He⁺ in a cavity of radius 15 and in an electric field of 0.004, m = 2: a two-sided bound from Temple's inequality, and the terms that raise the lower bound

An electron moves at distance r from a nucleus of charge 2 fixed at the origin. An electric field of 0.004 is parallel to z. A hard wall confines it to r ≤ 15. E is the lowest level with angular momentum 2 about the z axis. In atomic units
  H = −∇²/2 + V, with V = z/250 − 2/r.
The task is to bound E from both sides, without a basis set. Proved bounds are rounded outwards at each step, starting from unrounded values. The window and the final percentages come from the printed energies, and a number after “at most” is rounded up.

The configurations are |z| ≤ r with r ≤ 15. The lowest state is unique and has no nodes beyond those that its symmetry forces, so it is χ times a function of r and z, where χ = (x + iy)². As ∇²χ = 0, ∇²(χf) = χΔf, where Δf = ∇²f + 2∇χ·∇f/χ. Then
  |∇r|² = 1, |∇z|² = 1, ∇r·∇z = z/r, Δr = 6/r, Δz = 0.

Let E₁ be the next level among states of this form, or the start of their continuum if there is none. On these states (H − E)(H − E₁) ≥ 0, as no level lies between. For a trial state with mean ⟨H⟩ < E₁ and variance σ² = ⟨H²⟩ − ⟨H⟩², that gives
  ⟨H⟩ − σ²/(E₁ − ⟨H⟩) ≤ E ≤ ⟨H⟩ (Temple's inequality).
E₁ may be replaced by a proved lower bound that is still above ⟨H⟩, but not by a variational estimate, which is too high. So first bound E₁ from below.

Share the kinetic energy between K = −κ∇²/2 − 2/r and L = −η²∇²/2 + z/250, with κ + η² = 1.
Take K first, without the wall. This is hydrogen-like, with levels −2/(κn²), and among all states with this angular momentum about the axis there is one with n = 3 below those with n = 4. So its two lowest levels are at least K₀ = −2/(9κ) and K₁ = −1/(8κ).
Now take L. Inside the wall, the potential 0.004z is at least −0.06. The kinetic energy's levels are η²j²/450, where for the two lowest of this symmetry j is the first zero of the Bessel function of order 5/2 (j² > 33.21) or 7/2 (j² > 48.83). So its two lowest levels are at least L₀ = 0.0738η² − 0.06 and L₁ = 0.1085η² − 0.06.
By Weyl's inequality, E₁ is at least K₁ + L₀ and at least K₀ + L₁. Scan η from 0 to 0.95 in steps of 0.05. Some of the results, including the best, are:
  η | K₁ + L₀ | K₀ + L₁
  0 | −0.1850 | −0.2823
  0.3 | −0.1908 | −0.2945
  0.6 | −0.2288 | −0.3682
  0.9 | −0.6582 | −1.1418
The best is η = 0, which proves E₁ ≥ −0.1850.

So use E₁ ≥ −0.185. Now take ψ = χwP exp(−S), where w = 15 − r vanishes on the wall. For any function g,
  H(χg exp(−S)) = χ(Wg + ∇S·∇g − Δg/2) exp(−S), with W = V + ΔS/2 − |∇S|²/2.
The variance is the mean square of Hψ/ψ − ⟨H⟩, the deviation of the local energy. Each round shows how much of it lies in a few regions, but chooses its term by scanning a fixed list of 18 terms for P and 3 for S. A constant in a denominator is tried at two values, and the better is used. Terms are ranked by the lower bound that they give. The best term, one of the next four, the one with the lowest ⟨H⟩ and a few drawn at random are shortlisted and optimized more thoroughly, and the best of them is kept. A large variational calculation, which is no part of the proof, is done first to set the regions and the constants, to measure gains and to judge when to stop.
The tables below are only computed. Those of the shortlists use unrounded values, and leave out near-ties with the best. For each state that is kept, P is optimized again after S is rounded, and ⟨H⟩ and σ² are enclosed by quadrature with rigorous error bounds.

Start with S = 0.58r and P = 1.
Then ⟨H⟩ ≈ −0.221715 and σ² ≤ 1.22×10⁻⁴. Temple's correction is at most 1.22×10⁻⁴/0.0367 ≤ 0.00333, which proves −0.22505 ≤ E ≤ −0.22171.

Round 1. Of four regions, which may overlap, those with the most variance are:
  region | probability | share of σ² | mean deviation there
  r > 8.1 | 6% | 44% | −0.020
  z < −3.3 | 5% | 31% | −0.022
  z > 2.5 | 10% | 20% | 0.012
With all the parameters optimized again for each shortlisted term:
  term | its coefficient | ⟨H⟩ | σ² | lower bound
  z/(10 + r) in P | −0.31 | −0.222119 | 7.97×10⁻⁵ | −0.22427
  z²/r in P | no gain (meaning under about 1% of what is left to gain)
  z in S | 0.027 | −0.222234 | 6.81×10⁻⁵ | −0.22406
  r²z in P | −0.00036 | −0.222050 | 9.74×10⁻⁵ | −0.22468
  rz in P | −0.0045 | −0.222243 | 7.34×10⁻⁵ | −0.22421
Keep z in S, although rz in P gives a lower ⟨H⟩. Rounded, S = 0.58r + 0.03z and P = 1.
Then ⟨H⟩ ≈ −0.222279 and σ² ≤ 6.72×10⁻⁵. Temple's correction is at most 6.72×10⁻⁵/0.0372 ≤ 0.00181, which proves −0.22409 ≤ E ≤ −0.22227.

Round 2. Of four regions, which may overlap, those with the most variance are:
  region | probability | share of σ² | mean deviation there
  r > 8.1 | 6% | 71% | −0.021
  z < −3.3 | 7% | 33% | −0.009
  z > 2.5 | 8% | 10% | −0.0004
With all the parameters optimized again for each shortlisted term:
  term | its coefficient | ⟨H⟩ | σ² | lower bound
  1/(20 + r²) in P | 8.7 | −0.222508 | 4.36×10⁻⁵ | −0.22367
  z²/r in P | no gain
  r³ in P | 0.00039 | −0.222674 | 2.07×10⁻⁵ | −0.22322
  1/(10 + r − z) in P | 19 | −0.222507 | 4.13×10⁻⁵ | −0.22361
Keep r³ in P. Rounded, S = 0.595r + 0.03z and P = 1 + 0.0004r³.
Then ⟨H⟩ ≈ −0.2226836 and σ² ≤ 2.05×10⁻⁵. Temple's correction is at most 2.05×10⁻⁵/0.0376 ≤ 5.46×10⁻⁴, which proves −0.223230 ≤ E ≤ −0.222683.

Round 3. Of four regions, which may overlap, those with the most variance are:
  region | probability | share of σ² | mean deviation there
  r > 8.1 | 8% | 74% | −0.003
  z < −3.3 | 7% | 38% | −0.005
  z > 2.5 | 9% | 21% | 0.0030
With all the parameters optimized again for each shortlisted term:
  term | its coefficient | ⟨H⟩ | σ² | lower bound
  r in P | −0.048 | −0.2227103 | 1.62×10⁻⁵ | −0.223140
  rz in P | −0.0032 | −0.2227228 | 1.37×10⁻⁵ | −0.223087
  1/(50 + r²) in P | 3.6 | −0.2226807 | 2.03×10⁻⁵ | −0.223219
  1/(10 + r) in P | −29 | −0.2227231 | 1.16×10⁻⁵ | −0.223031
  z³/r in P | −0.00074 | −0.2226791 | 2.01×10⁻⁵ | −0.223214
  z/(10 + r) in P | 0.44 | −0.2227356 | 1.26×10⁻⁵ | −0.223068
  z in P | 0.039 | −0.2227205 | 1.59×10⁻⁵ | −0.223143
Keep 1/(10 + r) in P, although z/(10 + r) in P gives a lower ⟨H⟩. Rounded, S = 0.45r + 0.03z and P = 1 − 0.00019r³ − 30/(10 + r).
Then ⟨H⟩ ≈ −0.2227275 and σ² ≤ 1.17×10⁻⁵. Temple's correction is at most 1.17×10⁻⁵/0.0377 ≤ 3.11×10⁻⁴, which proves −0.223039 ≤ E ≤ −0.222727.

Round 4. Of four regions, which may overlap, those with the most variance are:
  region | probability | share of σ² | mean deviation there
  r > 8.1 | 9% | 55% | 0.0001
  z < −3.3 | 7% | 30% | −0.0047
  z > 2.5 | 9% | 27% | 0.0034
With all the parameters optimized again for each shortlisted term:
  term | its coefficient | ⟨H⟩ | σ² | lower bound
  r² in S | −0.0032 | −0.2227271 | 9.49×10⁻⁶ | −0.222979
  rz in P | 0.0015 | −0.2227774 | 3.71×10⁻⁶ | −0.222876
  z/(10 + r) in P | 0.41 | −0.2227547 | 6.35×10⁻⁶ | −0.222923
  r²z in P | 0.00012 | −0.2227718 | 5.48×10⁻⁶ | −0.222917
Keep rz in P. Rounded, S = 0.447r + 0.024z and P = 1 − 0.00018r³ − 29/(10 + r) + 0.0015rz.
Then ⟨H⟩ ≈ −0.2227773 and σ² ≤ 3.78×10⁻⁶. Temple's correction is at most 3.78×10⁻⁶/0.0377 ≤ 1.01×10⁻⁴, which proves −0.222879 ≤ E ≤ −0.222777.

Round 5. Of four regions, which may overlap, those with the most variance are:
  region | probability | share of σ² | mean deviation there
  r > 8.1 | 9% | 73% | 0.0001
  z < −3.3 | 8% | 36% | −0.0011
  z > 2.5 | 8% | 17% | within ±0.00005
With all the parameters optimized again for each shortlisted term:
  term | its coefficient | ⟨H⟩ | σ² | lower bound
  r²z in P | −0.000077 | −0.2227778 | 3.45×10⁻⁶ | −0.222869
  z²/(10 + r) in P | −0.0028 | −0.2227779 | 3.64×10⁻⁶ | −0.222874
  z² in P | −0.00018 | −0.2227779 | 3.63×10⁻⁶ | −0.222874
  rz² in P | −0.000023 | −0.2227779 | 3.63×10⁻⁶ | −0.222874
  z³ in P | no gain
  r² in S | −0.0025 | −0.2227776 | 2.41×10⁻⁶ | −0.222841
  1/(50 + r²) in P | 8.8 | −0.2227783 | 2.87×10⁻⁶ | −0.222854
Keep r² in S, although 1/(50 + r²) in P gives a lower ⟨H⟩. Rounded, S = 0.443r + 0.025z − 0.0025r² and P = 1 − 0.00011r³ − 25.4/(10 + r) + 0.0009rz.
Then ⟨H⟩ ≈ −0.22277736 and σ² ≤ 2.44×10⁻⁶. Temple's correction is at most 2.44×10⁻⁶/0.0377 ≤ 6.48×10⁻⁵, which proves −0.2228422 ≤ E ≤ −0.2227773.
Only five rounds were planned, so stop here.

The window is 6.5×10⁻⁵ wide. The large variational calculation gives E ≈ −0.2227828 and E₁ ≤ −0.1275 (computed). So 92% of the window lies below E, and a better bound on E₁ could cut Temple's correction by at most 61%.